Raising a lower bound a few operators at a time: 6 electrons in 6 orbitals of aminoacetonitrile with its C3–N4 bond stretched to 1.85 Å

Aminoacetonitrile (C₂H₄N₂, SMILES NCC#N, with its heavy atoms numbered from the left), with its C3–N4 bond stretched from 1.14 to 1.85 Å. Its heavy atoms lie in the xy plane. Bond lengths in Å: C2–C3 1.45. We keep 6 electrons in 6 atom-centred combinations of RHF/6-31G orbitals, and freeze the other 24. They are 1 = sp(C2→C3), 2 = sp(C3→C2), 3 = p(C3), 4 = p(N4), 5 = pz(N4), 6 = pz(C3).

Let a_p and b_p remove an up and a down electron from orbital p, and E_pq = a_p†a_q + b_p†b_q. Then H = Σ h_pq E_pq + ½ Σ (pq|rs) (E_pq E_rs − δ_qr E_ps) is defined by these rounded integrals, with h_pq = h_qp and (pq|rs) = (qp|rs) = (rs|pq). Any others are set to zero. That can drop small repulsion integrals, apart from their mean field, which we add to h. With that and the rounding, this H is only a model of the active space. Energies are in millihartree.
h11 = −1943, h22 = −2465, h33 = −2234, h44 = −2229, h55 = −2219, h66 = −2241, h12 = −543, h13 = 2, h14 = 4, h23 = 2, h24 = −9, h34 = −7, h56 = −18
(11|11) = 798, (11|22) = 504, (11|33) = 369, (11|44) = 186, (11|55) = 181, (11|66) = 384, (22|22) = 805, (22|33) = 583, (22|44) = 253, (22|55) = 249, (22|66) = 605, (33|33) = 567, (33|44) = 268, (33|55) = 262, (33|66) = 525, (44|44) = 684, (44|55) = 617, (44|66) = 263, (55|55) = 687, (55|66) = 263, (66|66) = 604
(12|12) = 14, (13|13) = 4, (14|14) = 2, (16|16) = 2, (23|23) = 62, (24|24) = 2, (25|25) = 2, (26|26) = 63, (34|34) = 4, (36|36) = 29, (45|45) = 34, (56|56) = 2
(11|12) = 11, (11|13) = −9, (11|24) = 2, (11|34) = −6, (11|56) = −9, (22|12) = 17, (22|13) = −5, (22|24) = 5, (22|34) = −17, (22|56) = −16, (33|12) = 2, (33|13) = −2, (33|23) = 5, (33|24) = 2, (33|34) = −11, (33|56) = −9, (44|12) = 4, (44|13) = 2, (44|14) = −3, (44|34) = −19, (44|56) = −8, (55|12) = 4, (55|13) = 2, (55|14) = −2, (55|34) = −16, (55|56) = −8, (66|13) = −2, (66|24) = 3, (66|34) = −11, (66|56) = −11
(13|23) = 5, (14|23) = 2, (23|24) = −5, (25|26) = −5, (26|36) = 2, (26|46) = 2, (34|56) = 2, (36|45) = 2

E₀ is the lowest energy of this finite-basis H for 6 electrons with total spin 0. ⟨H⟩ is linear in the moments γ_pq = ⟨E_pq⟩ and Γ(pq|rs) = ⟨E_pq E_rs⟩ − δ_qr γ_ps, the spin-free one- and two-electron reduced density matrices (RDMs). As H is real, we can take the state to be real, with γ_pq = γ_qp and Γ(pq|rs) = Γ(rs|pq) = Γ(qp|sr). Minimizing ⟨H⟩ over all values of the moments that meet a chosen set of necessary conditions is a semidefinite program, and gives a lower bound (the variational 2-RDM method, or bootstrap).

Our operators are the excitations E_pq, the triplet excitations M_pq = √6 b_p†a_q, the singlet pairs S_pq = b_q a_p + b_p a_q, the triplet pairs T_pq = √6 a_q a_p, the hole pairs S† and T†, and c_p = √2 a_p and c†. The square roots only clear fractions. Averaging a state over all directions of its spin leaves γ and Γ unchanged, so we always do so, for trial states too. Then γ and Γ determine the averages of our operators' products. Normal ordering gives
⟨E_pq†E_rs⟩ = δ_pr γ_qs + Γ(qp|rs)
⟨S_pq†S_rs⟩ = Γ(pr|qs) + Γ(ps|qr)
⟨T_pq†T_rs⟩ = Γ(pr|qs) − Γ(ps|qr)
For holes, add 2δ_pq w_rs + 2δ_rs w_pq − δ_ps w_rq − δ_rq w_ps to each Γ(pq|rs), where w = δ − γ.

The N-representability conditions that we impose are:
- Sum rules, two for the number of electrons and one for the total spin: Σ γ_pp = 6, Σ_r Γ(pq|rr) = 5γ_pq and Σ_r Γ(pr|rq) = −γ_pq.
- Box bounds: 0 ≤ γ_pp ≤ 2, 0 ≤ Γ(pp|qq) ≤ 4, and any other γ is within ±1 and Γ within ±2.
- ⟨A†A⟩ ≥ 0 for each single operator A above.
- The square O†O has ⟨O†O⟩ ≥ 0 for every real combination O of the operators in a chosen basis, so that their moment matrix ⟨A†B⟩ is positive semidefinite. It has a block for each type of operator, and the constant 1 counts as type E. Complete blocks give the P (S, T), Q (S†, T†) and G (E, M) conditions.

This H is small enough to diagonalize, so we do that first. To make a trial state, we take the main kets of the exact lowest state, and optimize and round their amplitudes. This trial state, which we don't normalize, gives an upper bound. In its kets, pq creates the singlet pair a_p†b_q† + a_q†b_p†, and pp creates a_p†b_p†.
ψ = 20|12 34 56⟩ + 19|12 34 55⟩ + 19|22 34 55⟩ + 18|22 34 56⟩ + 17|11 34 56⟩ + 17|12 44 56⟩ + 16|22 44 56⟩ + 15|11 34 55⟩ + 13|11 44 56⟩ + 11|12 33 55⟩ + 10|22 33 55⟩ + 9|11 33 55⟩ + 7|12 44 66⟩ + 7|22 44 55⟩ + 6|11 44 66⟩ + 6|12 44 55⟩ + 6|22 44 66⟩ + 5|12 36 45⟩ + 4|11 36 45⟩ + 4|11 44 55⟩ + 4|22 36 45⟩ + 3|11 33 56⟩ + 3|11 34 66⟩ + 3|12 33 56⟩ + 3|12 34 66⟩ + 3|22 33 56⟩ + 3|22 34 66⟩
Its energy is U ≈ −8981.296. The orbitals hold 0.94, 1.06, 0.82, 1.18, 1.29 and 0.71 electrons. By the gap we mean U minus the lower bound, and by a gain or loss a rise or fall of the lower bound. We also solve with complete blocks beforehand, and use that bound and E₀ to judge our progress and decide when to stop.

We start from 57 operators, and add 5 by a quick search that, after each solve, takes the candidate with the highest estimated gain per operator. That gives this basis:
Complete blocks: M, S
Block E: 1, E33, E44, E55, E66
The bound is then −9155.1.

At each step we look for single operators or small groups that would rule out the current minimizer, and shortlist them, mainly by cheap estimates that use ψ. We try each candidate by solving again, and keep the one that raises the bound most per operator. Those that we show or work through are picked afterwards: the winner, and a sample that favours large gains and violations. Choices are made before rounding, and ties or very near ties are broken arbitrarily. Gains, losses and computed bounds follow from the rounded gaps, so a very small gain or loss shows as zero. Moments, matrix entries, weights and other diagnostics are each rounded from unrounded values, so they can disagree in the last digits, or show as zero when small. Numbers are computed in floating point unless they are called proved. Proved bounds are rounded outwards, and the windows between them come from the printed numbers. By the minimizer we mean the optimal moments, taken near their analytic centre if they aren't unique.

The dual solution is a certificate: it writes ⟨H⟩ as the bound plus nonnegative terms, such as weighted squares. A term's slack is its value in ψ, so the slacks add up to the gap and show where the bound, or ψ, falls short. In a tight certificate, an operator's square can therefore have a large weight only if the operator nearly annihilates ψ. A certificate's split into squares isn't unique, so squares that we quote in different places can come from different splits.

Step 1. The gap is 173.8. We try 22 candidates.
Terms with most slack, taking at most one from each block: the square of E55 + 0.99 E44 − 2.43 + … with weight 272 has 84.
The off-diagonal moments that lower the minimizer's energy most, relative to ψ, are Γ(34|55) = 1.27 (0.95 in ψ; coefficient −32 in ⟨H⟩, counting every term with this moment).
As a check, we then solve for each operator not yet in block E, with these gains: E11 → 43.4; E12 → 0.1; E13 → 0.2; E14 → 0.0; E15 → 0.0; E16 → 0.0; E21 → 0.1; E22 → 43.4; E23 → 0.1; E24 → 0.2; E25 → 0.0; E26 → 0.0; E31 → 0.2; E32 → 0.1; E34 → 12.6; E35 → 0.0; E36 → 0.0; E41 → 0.1; E42 → 0.2; E43 → 36.8; E45 → 0.0; E46 → 0.0; E51 → 0.0; E52 → 0.0; E53 → 0.0; E54 → 0.0; E56 → 31.0; E61 → 0.0; E62 → 0.0; E63 → 0.0; E64 → 0.0; E65 → 12.4.
The best of these is also the best of our candidates. We keep E11, which counts the electrons in sp(C2→C3).

If a square averages to −v at the minimizer, forcing it up to zero should raise the bound by about kv²/2, where k is its stiffness. A new operator often gains more than that, since it allows other squares too. One extra solve gives the stiffness of every square: 1/k = gᵀ(∇²Φ)⁻¹g, where g is the gradient of that average with respect to the independent moments, and Φ = −μ Σ log det is the interior-point solver's barrier, summed over the blocks and scalar inequalities, at the central path's point with μ = gap/200.

Step 2. The gap is 130.4. We try 20 candidates, and show 8.
(a) The minimizer has Γ(44|66) = 1.11 (0.93 in ψ) and γ34 = 0.89 (0.74 in ψ; coefficient −14 in ⟨H⟩). For A = E44, B = E66 and C = E43,
⟨A†A⟩ = γ44 + Γ(44|44) = 1.71
⟨A†B⟩ = Γ(44|66) = 1.11, ⟨B†B⟩ = γ66 + Γ(66|66) = 0.78
⟨A†C⟩ = γ34 + Γ(34|44) = 1.48, ⟨B†C⟩ = Γ(34|66) = 0.51, ⟨C†C⟩ = γ33 + Γ(34|43) = 1.47
So O = A − 0.8B − 0.6C has ⟨O†O⟩ = −0.32, against 0.17 in ψ.
Adding E43 would give the enlarged matrix the lowest eigenvalue −0.29, whose eigenvector's square has stiffness 590, which suggests a gain of 25. It gains 34.1.
(b) The minimizer has Γ(16|25) = 0.051 (0.00 in ψ; coefficient 0 in ⟨H⟩), Γ(55|66) = 0.617 (0.66 in ψ), Γ(11|22) = 0.580, Γ(12|21) = 0.580, Γ(15|26) = 0.035 and Γ(56|65) = 0.611. For O = T12 + 0.8 T56,
⟨O†O⟩ = [Γ(11|22) − Γ(12|21)] + 0.64[Γ(55|66) − Γ(56|65)] + 1.6[Γ(15|26) − Γ(16|25)] = 0.000 + 0.004 − 0.026 = −0.022, against 0.031 in ψ.
Adding T12 and T56 would give eigenvalue −0.013 and stiffness 260, so we expect less than 0.1. They gain 0.1.
(c) The minimizer has Γ(33|55) = 1.35 (1.16 in ψ) and γ56 = 0.86 (0.73 in ψ; coefficient −36 in ⟨H⟩). For A = E55, B = E33 and C = E56,
⟨A†A⟩ = γ55 + Γ(55|55) = 1.98
⟨A†B⟩ = Γ(33|55) = 1.35, ⟨B†B⟩ = γ33 + Γ(33|33) = 0.96
⟨A†C⟩ = γ56 + Γ(55|56) = 1.51, ⟨B†C⟩ = Γ(33|56) = 0.56, ⟨C†C⟩ = γ66 + Γ(56|65) = 1.31
So O = A − 0.8B − 0.7C has ⟨O†O⟩ = −0.41, against 0.16 in ψ.
Adding E56 would give eigenvalue −0.31 and stiffness 420, so we expect 20. It gains 28.9.
Gains from other candidates: E23 → 0.2; E24 → 0.2; E42 → 0.2; S12†, S22† and S33† → 0.6; S12†, S22† and S66† → 0.6.
We keep E43, which moves an electron from p(C3) to p(N4).

Step 3. The gap is 96.3. We try 20 candidates, and show 7.
Off the diagonal, the energy is lowered most by Γ(45|45) = −0.15 (0.00 in ψ; coefficient 34 in ⟨H⟩), Γ(23|32) = −0.51 (−0.43 in ψ; coefficient 62 in ⟨H⟩), Γ(23|23) = −0.06 (0.00 in ψ; coefficient 62 in ⟨H⟩) and Γ(26|26) = −0.05 (0.00 in ψ; coefficient 63 in ⟨H⟩).
The minimizer has Γ(44|66) = 1.09 (0.93 in ψ) and Γ(11|66) = 0.73 (0.68 in ψ). For A = E11, B = E12, C = E66 and D = E44,
⟨A†A⟩ = γ11 + Γ(11|11) = 1.280
⟨A†B⟩ = γ12 + Γ(11|12) = 1.4234, ⟨B†B⟩ = γ22 + Γ(12|21) = 1.645
⟨A†C⟩ = Γ(11|66) = 0.7335, ⟨B†C⟩ = Γ(12|66) = 0.6927, ⟨C†C⟩ = γ66 + Γ(66|66) = 0.786
⟨A†D⟩ = Γ(11|44) = 1.084, ⟨B†D⟩ = Γ(12|44) = 1.131, ⟨C†D⟩ = Γ(44|66) = 1.086, ⟨D†D⟩ = γ44 + Γ(44|44) = 1.657
So O = A − 0.8B − 0.8C + 0.4D has ⟨O†O⟩ = −0.015, against 0.13 in ψ.
Adding E12 would give eigenvalue −0.041 and stiffness 1700, so we expect 1.4. It gains 2.0.
Other candidates:
add | lowest eigenvector of the enlarged matrix | eigenvalue −v | eigenvector's square in ψ | k | kv²/2 | gain
E34 | 0.6 E33 + 0.5 E66 − 0.4 E44 − 0.3 E34 + … | −0.14 | 0.12 | 1400 | 14 | 27.1
E56 | 0.5 E56 + 0.5 E66 − 0.5 E55 + 0.3 E33 + … | −0.21 | 0.11 | 280 | 6.2 | 10.6
E65 | 0.6 E66 + 0.5 E33 − 0.3 E55 − 0.3 E65 + … | −0.092 | 0.11 | 820 | 3.5 | 6.3
S34†, S44†, S55† | 0.7 S44† + 0.6 S55† + 0.3 S34† | −0.23 | 0.069 | 89 | 2.4 | 2.1
T34, T56 | 0.7 T56 − 0.7 T34 | −0.12 | 0.049 | 21 | 0.2 | 0.3
T34†, T56† | 0.8 T34† − 0.6 T56† | −0.13 | 0.049 | 21 | 0.2 | 0.4
We keep E34, which moves an electron from p(N4) to p(C3).

Step 4. The gap is 69.2. We try 19 candidates, and show 9.
Slack in each block or other part of the certificate, leaving out any that rounds to zero: single operators 2, E 33, M 22, S 12.
(a) The minimizer has Γ(45|45) = −0.18 (0.00 in ψ; coefficient 34 in ⟨H⟩), γ44 = 1.20, γ55 = 1.274, γ66 = 0.74, Γ(44|44) = 0.48, Γ(46|46) = −0.03, Γ(55|55) = 0.59, Γ(56|56) = 0.18 and Γ(66|66) = 0.07. For O = S55† + 0.8 S44† − 0.2 S66†,
⟨O†O⟩ = [4 − 4γ55 + 2Γ(55|55)] + 0.64[4 − 4γ44 + 2Γ(44|44)] + 0.04[4 − 4γ66 + 2Γ(66|66)] + 3.2Γ(45|45) − 0.8Γ(56|56) − 0.64Γ(46|46) = 0.08 + 0.10 + 0.05 − 0.58 − 0.14 + 0.02 = −0.47, against 0.18 in ψ.
Adding S44†, S55† and S66† would give eigenvalue −0.27 and stiffness 110, so we expect 4.0. They gain 4.5.
(b) The minimizer has γ56 = 0.81 (0.73 in ψ; coefficient −36 in ⟨H⟩) and Γ(33|55) = 1.186 (1.155 in ψ). For A = E55, B = E33 and C = E56,
⟨A†A⟩ = γ55 + Γ(55|55) = 1.86
⟨A†B⟩ = Γ(33|55) = 1.19, ⟨B†B⟩ = γ33 + Γ(33|33) = 0.85
⟨A†C⟩ = γ56 + Γ(55|56) = 1.42, ⟨B†C⟩ = Γ(33|56) = 0.59, ⟨C†C⟩ = γ66 + Γ(56|65) = 1.39
So O = A − 0.9B − 0.6C has ⟨O†O⟩ = −0.16, against 0.15 in ψ.
Adding E56 would give eigenvalue −0.17 and stiffness 250, so we expect 3.6. It gains 8.0.
Gains from other candidates: E12 → 1.2; E21 → 2.7; E23 → 0.1; S44† and S55† → 2.0; S44†, S55† and S56† → 4.4; S45† and S46† → 1.9; T13†, T14† and T24† → 0.6.
We keep E56, which moves an electron from pz(C3) to pz(N4).

Step 5. The gap is 61.2. We try 16 candidates, and show 7.
Terms with most slack: the square of E44 + 0.92 E55 + 0.15 E11 − 2.6 + … with weight 390 has 27.
(a) The minimizer has Γ(45|45) = −0.25 (0.00 in ψ; coefficient 34 in ⟨H⟩). For A = S44†, B = S55† and C = S56†,
⟨A†A⟩ = 4 − 4γ44 + 2Γ(44|44) = 0.10
⟨A†B⟩ = 2Γ(45|45) = −0.50, ⟨B†B⟩ = 4 − 4γ55 + 2Γ(55|55) = 0.09
⟨A†C⟩ = 2Γ(45|46) = −0.27, ⟨B†C⟩ = −2γ56 + 2Γ(55|56) = −0.35, ⟨C†C⟩ = 2 − γ55 − γ66 + Γ(55|66) + Γ(56|65) = 1.37
So O = A + B + 0.3C has ⟨O†O⟩ = −1.1, against 0.21 in ψ.
Adding S44†, S55† and S56† would give eigenvalue −0.51 and stiffness 110, so we expect 14. They gain 6.3.
(b) The minimizer has Γ(33|34) = 0.10 (0.23 in ψ; coefficient −22 in ⟨H⟩) and Γ(33|33) = 0.03 (0.10 in ψ). For A = E33, B = E55, C = E43 and D = E65,
⟨A†A⟩ = γ33 + Γ(33|33) = 0.838
⟨A†B⟩ = Γ(33|55) = 1.142, ⟨B†B⟩ = γ55 + Γ(55|55) = 1.782
⟨A†C⟩ = Γ(33|34) = 0.101, ⟨B†C⟩ = Γ(34|55) = 0.655, ⟨C†C⟩ = γ33 + Γ(34|43) = 1.56
⟨A†D⟩ = Γ(33|56) = 0.683, ⟨B†D⟩ = Γ(55|56) = 0.55, ⟨C†D⟩ = Γ(34|65) = 0.35, ⟨D†D⟩ = γ55 + Γ(56|65) = 1.92
So O = A − 0.7B + 0.3C − 0.2D has ⟨O†O⟩ = −0.046, against 0.069 in ψ.
Adding E65 would give eigenvalue −0.073 and stiffness 1400, so we expect 3.7. It gains 12.3.
Gains from other candidates: E12 → 1.1; E13 → 0.3; E32 → 0.2; E45 and E46 → 1.6; S44† and S55† → 5.3.
We keep E65, which moves an electron from pz(N4) to pz(C3).

Step 6. The gap is 48.9. We try 15 candidates, and show 7.
Slack by part: single operators 3.2, E 20.7, M 18.0, S 7.0.
(a) The minimizer has Γ(36|54) = −0.48 (−0.36 in ψ; coefficient 4 in ⟨H⟩), γ55 = 1.26, γ66 = 0.73, Γ(36|63) = −0.40 and Γ(45|54) = −0.93. For O = E36 + E45,
⟨O†O⟩ = [γ66 + Γ(36|63)] + [γ55 + Γ(45|54)] + 2Γ(36|54) = 0.33 + 0.33 − 0.96 = −0.30, against 0.013 in ψ.
Adding E36 and E45 would give eigenvalue −0.15 and stiffness 320, so we expect 3.6. They gain 4.5, though neither helps alone.
(b) The minimizer has Γ(45|45) = −0.26 (0.00 in ψ; coefficient 34 in ⟨H⟩), γ44 = 1.19, Γ(44|44) = 0.44 and Γ(55|55) = 0.54. For O = S55† + 0.9 S44†,
⟨O†O⟩ = [4 − 4γ55 + 2Γ(55|55)] + 0.81[4 − 4γ44 + 2Γ(44|44)] + 3.6Γ(45|45) = 0.04 + 0.10 − 0.94 = −0.80, against 0.25 in ψ.
Adding S44† and S55† would give eigenvalue −0.44 and stiffness 110, so we expect 11. They gain 5.9.
Gains from other candidates: E12 → 0.7; E21 → 2.4; E31 → 0.4; E32 → 0.1; S34†, S44† and S55† → 6.3.
We keep S44† and S55†.

Step 7. The gap is 43.0. We try 27 candidates.
Terms with most slack: the square of E44 + 0.98 E55 + 0.16 E11 − 2.68 + … with weight 378 has 19; the square of M22 + 0.68 M12 − 0.51 M21 + 0.46 M44 + … with weight 168 has 3.9.
Off the diagonal, the energy is lowered most by Γ(23|32) = −0.51 (−0.43 in ψ; coefficient 62 in ⟨H⟩), Γ(23|23) = −0.06 (0.00 in ψ; coefficient 62 in ⟨H⟩) and Γ(26|26) = −0.06 (0.00 in ψ; coefficient 63 in ⟨H⟩).
As a check, we then solve for each operator not yet in block E, with these gains: E12 → 0.7; E13 → 0.1; E14 → 0.0; E15 → 0.0; E16 → 0.0; E21 → 1.5; E22 → 0.0; E23 → 0.0; E24 → 0.0; E25 → 0.0; E26 → 0.0; E31 → 0.2; E32 → 0.1; E35 → 0.0; E36 → 0.0; E41 → 0.0; E42 → 0.0; E45 → 0.0; E46 → 0.0; E51 → 0.0; E52 → 0.0; E53 → 0.0; E54 → 0.0; E61 → 0.0; E62 → 0.0; E63 → 0.0; E64 → 0.0.
The best of these is also the best of our candidates. We keep E21, which moves an electron from sp(C2→C3) to sp(C3→C2).

Step 8. The gap is 41.5. We try 26 candidates, and show 8.
add | eigenvector | −v | in ψ | k | kv²/2 | gain
E12 | 0.6 E11 − 0.5 E66 − 0.4 E12 − 0.4 E33 + … | −0.028 | 0.035 | 1300 | 0.5 | 1.7
E31 | 0.7 E66 + 0.5 E56 − 0.4 E55 − 0.2 E31 + … | −0.026 | 0.062 | 420 | 0.1 | 0.4
E32 | 0.8 E66 + 0.5 E56 − 0.2 E55 − 0.2 E32 + … | −0.017 | 0.053 | 480 | 0.1 | 0.2
E45, E54, E63 | 0.7 E54 + 0.6 E63 + 0.3 E45 | −0.16 | 0.029 | 140 | 1.8 | 2.3
E54, E63 | 0.8 E54 + 0.7 E63 | −0.13 | 0.002 | 230 | 1.9 | 2.3
S34† | 0.7 S44† + 0.7 S55† + 0.2 S34† | −0.072 | 0.068 | 170 | 0.4 | 0.6
S56† | 0.8 S55† + 0.5 S44† + 0.2 S56† | −0.048 | 0.068 | 360 | 0.4 | 0.6
T34†, T56† | 0.7 T34† − 0.7 T56† | −0.27 | 0.049 | 14 | 0.5 | 0.3
We keep E12, which moves an electron from sp(C3→C2) to sp(C2→C3). The operator E12 − 1.1 E11 takes an electron from the antibonding combination of sp(C3→C2) and sp(C2→C3), φ2 − 1.1φ1 (where φ_p is orbital p), which holds only 0.010 electrons. So its square averages to only 0.030 in ψ, against 1.6 for E12 alone. The new certificate has E12 in the square of E44 + E55 + 0.9 E11 − 0.37 E12 − 4.64 + …, with weight 242.

Step 9. The gap is 39.8. We try 25 candidates, and show 6.
add | eigenvector | −v | in ψ | k | kv²/2 | gain
E13 | 0.7 E66 − 0.4 E55 + 0.4 E56 − 0.2 E13 + … | −0.032 | 0.067 | 230 | 0.1 | 0.3
E36, E45 | 0.7 E36 + 0.7 E45 | −0.13 | 0.005 | 250 | 2.1 | 2.7
E45, E54, E63 | 0.7 E54 + 0.6 E63 + 0.2 E45 | −0.16 | 0.027 | 150 | 1.9 | 2.6
S34† | 0.7 S44† + 0.7 S55† + 0.2 S34† | −0.076 | 0.067 | 160 | 0.5 | 0.5
S56† | 0.8 S55† + 0.5 S44† + 0.2 S56† | −0.056 | 0.065 | 340 | 0.5 | 0.6
T34†, T56† | 0.7 T34† − 0.7 T56† | −0.26 | 0.049 | 14 | 0.5 | 0.2
We keep E36 and E45. To see why E36 and E45 go together, note that E36|12 44 56⟩ = −E45|12 34 55⟩. These kets have amplitudes 17 and 19 in ψ, so they cancel in E36 + 0.89 E45. Its square averages to 0.0046 in ψ, against 0.31 for E36 alone. The new certificate has E45 in the square of E36 + 0.93 E45, with weight 26.

Step 10. The gap is 37.1. We try 48 candidates, and show 7.
Gains from some candidates: E13, E23 and E31 → 1.2; E53 → 0.1; S12† and S22† → 0.4; S34† → 0.5; S56† → 0.7; T34 and T56 → 0.0; T34† and T56† → 0.0.
A larger group can help where its members can't. So when progress is slow, we may also add many of a block's operators at once, and repeatedly drop those that the certificate needs least. Of the groups along the way that are small enough for one step (never over 14) and keep over 15% of the gain that the pruning starts with, we take the one that gains most per operator. Blocks that are hardly violated or lack fewer than four operators are left out. A dash means that the operators added gain too little to be worth pruning, or that pruning left no such group.
block | lowest eigenvalue if complete | missing operators | gain from all | group left by pruning | its gain | per operator
E | −0.13 | 23 | 6.8 | E13, E16, E22, E23, E26, E32, E62 | 3.1 | 0.44
S† | −0.22 | 19 | 5.7 | S12†, S22†, S33†, S66† | 4.4 | 1.1
T | −0.12 | 15 | 0.5 | – | – | –
T† | −0.11 | 15 | 0.9 | – | – | –
We keep S12†, S22†, S33† and S66†.

Step 11. The gap is 32.7. We try 48 candidates, and show 8.
add | eigenvector | −v | in ψ | k | kv²/2 | gain
E13, E14 | 0.5 E66 − 0.4 E13 + 0.4 E14 − 0.4 E55 + … | −0.10 | 0.085 | 130 | 0.7 | 1.2
E31 | 0.6 E66 + 0.4 E56 − 0.4 E55 − 0.3 E31 + … | −0.063 | 0.085 | 210 | 0.4 | 0.9
E41 | 0.5 E56 + 0.5 E66 − 0.5 E55 + 0.4 E41 + … | −0.057 | 0.093 | 130 | 0.2 | 0.4
S34† | 0.6 S55† + 0.6 S44† + 0.4 S34† + 0.3 S33† + … | −0.11 | 0.043 | 70 | 0.4 | 0.5
S34†, S56† | 0.6 S55† + 0.5 S44† + 0.3 S34† + 0.3 S33† + … | −0.18 | 0.011 | 49 | 0.8 | 0.8
S56† | 0.7 S55† + 0.5 S44† + 0.4 S56† + 0.3 S66† + … | −0.084 | 0.058 | 120 | 0.4 | 0.7
T34, T56 | 0.7 T34 − 0.7 T56 | −0.15 | 0.049 | 13 | 0.1 | 0.1
T34†, T56† | 0.7 T56† − 0.7 T34† | −0.16 | 0.049 | 13 | 0.2 | 0.1
We keep E31, which moves an electron from sp(C2→C3) to p(C3).

Step 12. The gap is 31.8. We try 48 candidates, and show 7.
Off the diagonal, the energy is lowered most by Γ(26|62) = −0.45 (−0.37 in ψ; coefficient 63 in ⟨H⟩), Γ(23|32) = −0.51 (−0.43 in ψ; coefficient 62 in ⟨H⟩) and Γ(45|45) = −0.09 (0.00 in ψ; coefficient 34 in ⟨H⟩).
add | eigenvector | −v | in ψ | k | kv²/2 | gain
E35, E46 | 0.7 E46 + 0.7 E36 − 0.2 E35 − 0.2 E45 | −0.077 | 0.024 | 180 | 0.5 | 0.8
E42 | 0.6 E55 − 0.5 E56 − 0.4 E66 − 0.2 E42 + … | −0.015 | 0.051 | 390 | <0.1 | 0.2
S34† | 0.6 S55† + 0.6 S44† + 0.4 S34† + 0.3 S33† + … | −0.11 | 0.043 | 71 | 0.4 | 0.5
S34†, S56† | 0.6 S55† + 0.5 S44† + 0.3 S34† + 0.3 S56† + … | −0.18 | 0.012 | 49 | 0.8 | 0.8
S56† | 0.7 S55† + 0.5 S44† + 0.4 S56† + 0.3 S66† + … | −0.085 | 0.059 | 120 | 0.4 | 0.7
T12†, T34† | 0.8 T12† − 0.6 T34† | −0.0053 | 0.018 | 250 | <0.1 | 0.0
T34†, T56† | 0.7 T56† − 0.7 T34† | −0.14 | 0.049 | 13 | 0.1 | 0.1
We keep S56†, which puts a singlet pair into pz(N4) and pz(C3).

Step 13. The gap is 31.1. We try 48 candidates, and show 4.
Gains from some candidates: E14 and E24 → 0.6; E41 → 0.4; T34† and T56† → 0.1; T35†, T36† and T45† → 0.0.
We again try pruning whole blocks.
block | lowest eigenvalue if complete | missing operators | gain from all | group left by pruning | its gain | per operator
E | −0.21 | 22 | 3.9 | E13, E14, E15, E16, E22, E23, E24, E25, E26, E35, E46 | 2.5 | 0.23
S† | −0.044 | 14 | 0.7 | – | – | –
T | −0.13 | 15 | 0.5 | – | – | –
T† | −0.14 | 15 | 0.7 | – | – | –
We keep E41, which moves an electron from sp(C2→C3) to p(N4).

Step 14. The gap is 30.7. We try 48 candidates, and show 10.
(a) The minimizer has Γ(36|45) = 0.12 (0.00 in ψ; coefficient 4 in ⟨H⟩), Γ(33|44) = 0.71, Γ(34|43) = 0.71, Γ(35|46) = −0.03, Γ(55|66) = 0.65 and Γ(56|65) = 0.64. For O = T34 + T56,
⟨O†O⟩ = [Γ(33|44) − Γ(34|43)] + [Γ(55|66) − Γ(56|65)] + 2[Γ(35|46) − Γ(36|45)] = 0.00 + 0.01 − 0.30 = −0.29, against 0.10 in ψ.
Adding T34 and T56 would give eigenvalue −0.14 and stiffness 12, so we expect 0.1. They gain 0.1.
(b) The minimizer has Γ(36|64) = −0.389 (−0.33 in ψ; coefficient 0 in ⟨H⟩), Γ(46|64) = −0.35 (−0.27 in ψ; coefficient 0 in ⟨H⟩), Γ(35|64) = −0.07 (−0.19 in ψ; coefficient 0 in ⟨H⟩), γ55 = 1.29, γ56 = 0.69, γ66 = 0.719, Γ(35|53) = −0.44, Γ(35|63) = −0.42 and Γ(36|63) = −0.366. For O = E36 + 0.9 E46 − 0.2 E35,
⟨O†O⟩ = [γ66 + Γ(36|63)] + 0.81[γ66 + Γ(46|64)] + 0.04[γ55 + Γ(35|53)] + 1.8Γ(36|64) − 0.4[γ56 + Γ(35|63)] − 0.36Γ(35|64) = 0.353 + 0.299 + 0.034 − 0.700 − 0.108 + 0.025 = −0.097, against 0.044 in ψ.
Adding E35 and E46 would give eigenvalue −0.069 and stiffness 280, so we expect 0.7. They gain 0.9, and separately they gain 0.0 and 0.1.
Gains from other candidates: E24 → 0.1; E32 → 0.2; E42 → 0.1; E46 → 0.1; E46, E53 and E63 → 0.5; S13† and S23† → 0.1; S34† → 0.1; T34† and T56† → 0.1.
We keep E35 and E46. The new certificate has E35 in the square of E46 − 0.7 E45 + 0.48 E36 − 0.33 E35, with weight 11.

With 20 operators added, the bound is −9011.13 and the gap is 29.83. We stop here, because little is left to gain in this way.

To judge what completing one block would gain, we can add up kv²/2 over the negative eigenvectors that it would have at the last minimizer:
block | lowest eigenvalue | Σ kv²/2 | gain
E | −0.13 | 1.1 | 2.64
S† | −0.039 | 0.26 | 0.44
T | −0.067 | 0.05 | 0.16
T† | −0.073 | 0.09 | 0.25
Completing every block, which gives all of P, Q and G, would leave a gap of 26.55. Adding the T1 and T2 conditions as well, ⟨O†O + OO†⟩ ≥ 0 for every cubic O, would leave 15.18.

The sum-of-squares certificate for the conditions that we chose, rounded to rational numbers and verified in exact arithmetic, proves E₀ ≥ −9011.13. These are some of its main squares:
weight | operator | slack
571 | E44 + 0.96 E55 + 0.41 E33 − 3.3 + … | 10.9
179 | E11 − 0.44 E12 + 0.44 E21 − 1.46 + … | 0.7
170 | M22 + 0.74 M12 − 0.39 M21 + 0.13 M44 + … | 3.8
110 | E66 + 0.86 E33 + 0.17 E56 − 1.7 + … | 4.4
110 | S22† + 0.8 S12† + 0.09 S33† + 0.08 S66† + … | 1.9
60 | S11 − 0.77 S22 − 0.1 S12 − 0.06 S13 + … | 0.4
The sum E33 + E44 counts the electrons in p(C3) and p(N4) together, and that number fluctuates much less than its parts: its variance is 0 in ψ, against 0.25 for E44 alone.
The operator E11 − 0.9 E12 takes an electron from the antibonding combination of sp(C2→C3) and sp(C3→C2), φ1 − 0.9φ2, which holds only 0.011 electrons. So its square averages to only 0.024 in ψ, against 1.3 for E11 alone.
The operator M22 − 1.1 M21 takes an electron from the antibonding combination of sp(C3→C2) and sp(C2→C3), φ2 − 1.1φ1, which holds only 0.010 electrons. So its square averages to only 0.022 in ψ, against 1.7 for M22 alone.

With the trial state, we have proved −9011.13 ≤ E₀ ≤ −8981.29, a window of 29.84. Our earlier diagonalization gave E₀ ≈ −8985.37, so the lower bound is off by 25.76 and the upper by 4.08.